Adding strictly correlated electrons to 5 sites of a square lattice

A finite lattice model has any number of electrons, at most two per site. The sites are A (0,0), B (1,0), C (0,1), D (1,1), E (0,2):

  A B
  C D
  E

The Coulomb pair energy 100/r is rounded to w = 100, 71, 50, 45 at squared distances r² = 1, 2, 4, 5. A pair on one site has w = 150. For 0 ≤ x ≤ 1 the mean occupations are ρ = A 0.1 + x, B x, C 1.9, D 0.2 + x, E 1.9. A plan is a mixture of configurations (lists of occupied sites) with these means, and V(x) is the least mean repulsion of any plan.

The pair energies are
    A   B   C   D   E
A 150 100 100  71  50
B     150  71 100  45
C         150 100 100
D             150  71
E                 150

Lower bounds. For a potential u on the sites, let c be the least of repulsion minus summed u over the 243 configurations. Averaging over a plan gives V(x) ≥ c + Σ u_i ρ_i(x), a line of slope u_A + u_B + u_D. Each u below is optimal at the stated x, and a configuration that attains c is in brackets.
1. At x = 0, u = (300, 232, 479, 342, 421) has c = 1000 − 2100 = −1100 (ACCEE) and Σuρ = 1808.4 + 874x, so V ≥ 708.4 + 874x.
2. At x = 1, u = (592, 561, 692, 634, 558) has c = 2379 − 4821 = −2442 (AABCDDEE) and Σuρ = 2561 + 1787x, so V ≥ 119 + 1787x.
3. Lines 1 and 2 cross at x ≈ 0.65, where u = (471, 432, 621, 513, 516) has c = 1845 − 3690 = −1845 (ABCCDEE) and Σuρ = 2310 + 1416x, so V ≥ 465 + 1416x.
4. Lines 1 and 3 cross at x ≈ 0.45, where u = (371, 332, 550, 442, 471) has c = 1413 − 2855 = −1442 (ACCDEE) and Σuρ = 2065.4 + 1145x, so V ≥ 623.4 + 1145x.
5. Lines 2 and 3 cross at x ≈ 0.93, where u = (492, 461, 624, 566, 516) has c = 1818 − 3772 = −1954 (AACDDEE) and Σuρ = 2328.4 + 1519x, so V ≥ 374.4 + 1519x.
6. Lines 1 and 4 cross at x ≈ 0.31, where u = (371, 303, 550, 413, 471) has c = 1413 − 2826 = −1413 (ACCDEE) and Σuρ = 2059.6 + 1087x, so V ≥ 646.6 + 1087x.
7. Lines 3 and 4 cross at x ≈ 0.58, where u = (400, 361, 550, 442, 471) has c = 1332 − 2803 = −1471 (ABCCEE) and Σuρ = 2068.3 + 1203x, so V ≥ 597.3 + 1203x.
8. Lines 3 and 5 cross at x ≈ 0.88, where u = (471, 432, 621, 534, 516) has c = 1845 − 3711 = −1866 (ABCCDEE) and Σuρ = 2314.2 + 1437x, so V ≥ 448.2 + 1437x.
9. Lines 2 and 5 cross at x ≈ 0.95, where u = (550, 519, 650, 592, 516) has c = 1745 − 3893 = −2148 (AABCDEE) and Σuρ = 2388.8 + 1661x, so V ≥ 240.8 + 1661x.
10. Lines 1 and 6 cross at x ≈ 0.29, where u = (321, 253, 500, 363, 421) has c = 942 − 2105 = −1163 (ACCDE) and Σuρ = 1854.6 + 937x, so V ≥ 691.6 + 937x.
11. Lines 3 and 7 cross at x ≈ 0.62, where u = (426, 387, 576, 468, 471) has c = 1329 − 2904 = −1575 (ABCCDE) and Σuρ = 2125.5 + 1281x, so V ≥ 550.5 + 1281x.
12. Lines 5 and 9 cross at x ≈ 0.94, where u = (518, 487, 650, 592, 516) has c = 1818 − 3902 = −2084 (AACDDEE) and Σuρ = 2385.6 + 1597x, so V ≥ 301.6 + 1597x.

Upper bounds. At both ends, and wherever the highest line changes, a plan attains it:
x = 0: 0.8 CCEE + 0.1 ACDEE + 0.1 CCDE costs 0.8·700 + 0.1·863 + 0.1·621 = 708.4.
Lines 1 and 10, x = 16.8/63 = 4/15: 4/15 ACCEE + 4/15 BCCEE + 4/15 CCDEE + 0.1 ACDEE + 0.1 CCDE costs (4/15)·1000 + (4/15)·932 + (4/15)·1042 + 0.1·863 + 0.1·621 = 14122/15.
Lines 10 and 6, x = 45/150 = 0.3: 0.3 BCCEE + 0.3 CCDEE + 0.2 ACCEE + 0.1 ACCDE + 0.1 ACDEE costs 0.3·932 + 0.3·1042 + 0.2·1000 + 0.1·942 + 0.1·863 = 972.7.
Lines 6 and 4, x = 23.2/58 = 0.4: 0.4 BCCEE + 0.3 ACCDEE + 0.1 ACCDE + 0.1 ACDEE + 0.1 CCDEE costs 0.4·932 + 0.3·1413 + 0.1·942 + 0.1·863 + 0.1·1042 = 1081.4.
Lines 4 and 7, x = 26.1/58 = 0.45: 0.35 ACCDEE + 0.35 BCCEE + 0.1 ACCDE + 0.1 ACDEE + 0.1 BCCDEE costs 0.35·1413 + 0.35·932 + 0.1·942 + 0.1·863 + 0.1·1374 = 1138.65.
Lines 7 and 11, x = 46.8/78 = 0.6: 0.3 ACCDEE + 0.3 BCCDEE + 0.2 ABCCEE + 0.1 ABCDEE + 0.1 ACCDE costs 0.3·1413 + 0.3·1374 + 0.2·1332 + 0.1·1224 + 0.1·942 = 1319.1.
Lines 11 and 3, x = 85.5/135 = 19/30: 11/30 ACCDEE + 4/15 BCCDEE + 1/6 ABCCEE + 0.1 ABCCDE + 0.1 ABCDEE costs (11/30)·1413 + (4/15)·1374 + (1/6)·1332 + 0.1·1329 + 0.1·1224 = 1361.8.
Lines 3 and 8, x = 16.8/21 = 0.8: 0.5 ABCCDEE + 0.2 ACCDEE + 0.1 ABCCDE + 0.1 ABCDEE + 0.1 BCCDEE costs 0.5·1845 + 0.2·1413 + 0.1·1329 + 0.1·1224 + 0.1·1374 = 1597.8.
Lines 8 and 5, x = 73.8/82 = 0.9: 0.8 ABCCDEE + 0.1 ABCCDE + 0.1 ACDDEE costs 0.8·1845 + 0.1·1329 + 0.1·1326 = 1741.5.
Lines 5 and 12, x = 72.8/78 = 14/15: 0.8 ABCCDEE + 1/15 ABCCDE + 1/15 ABCDDEE + 1/30 AACDDEE + 1/30 ACCDDE costs 0.8·1845 + (1/15)·1329 + (1/15)·1787 + (1/30)·1818 + (1/30)·1434 = 26882/15.
Lines 12 and 9, x = 60.8/64 = 0.95: 0.8 ABCCDEE + 0.05 AACDDEE + 0.05 ABCCDDE + 0.05 ABCCDE + 0.05 ABCDDEE costs 0.8·1845 + 0.05·1818 + 0.05·1921 + 0.05·1329 + 0.05·1787 = 1818.75.
Lines 9 and 2, x = 121.8/126 = 29/30: 0.8 ABCCDEE + 0.1 ABCCDDE + 1/30 AABCDEE + 1/30 AACDDEE + 1/30 ABCDDEE costs 0.8·1845 + 0.1·1921 + (1/30)·1745 + (1/30)·1818 + (1/30)·1787 = 55393/30.
x = 1: 0.8 ABCCDEE + 0.1 AABCDDEE + 0.1 ABCCDDE costs 0.8·1845 + 0.1·2379 + 0.1·1921 = 1906.
Mixing neighbouring plans attains it in between, so V is exact throughout. Its greatest sag below its end-to-end chord is 108.67, and relative to that the largest gap was 98% with 2 lines, 34% with 3, 7.2% with 4 to 6, 1.6% with 7 or 8, 1.5% with 9 or 10 and 0.54% with 11.

At a kink two potentials are optimal, so their difference stops a combination of counts n from fluctuating:
x | slope | in every optimal plan
4/15 | 874 → 937 | n(ABCD) = 3
0.3 | 937 → 1087 | n(ABCDE) = 5
0.4 | 1087 → 1145 | n(BD) = 1
0.45 | 1145 → 1203 | n(AB) = 1
0.6 | 1203 → 1281 | n(ABCD) = 4
19/30 | 1281 → 1416 | n(ABCDE) = 6
0.8 | 1416 → 1437 | n(D) = 1
0.9 | 1437 → 1519 | 32n(D) + 29n(B) + 21n(A) + 3n(C) = 88, and also n(A) = 1
14/15 | 1519 → 1597 | n(ABCD) = 5
0.95 | 1597 → 1661 | n(AB) = 2
29/30 | 1661 → 1787 | n(ABCDE) = 7
For any bias b between 937 and 1087, V(x) − bx is least at x = 0.3. Of the slope's overall rise of 913, the kinks where the total number is sharp carry 150 at x = 0.3 (five electrons), 135 at x = 19/30 (six electrons) and 126 at x = 29/30 (seven electrons).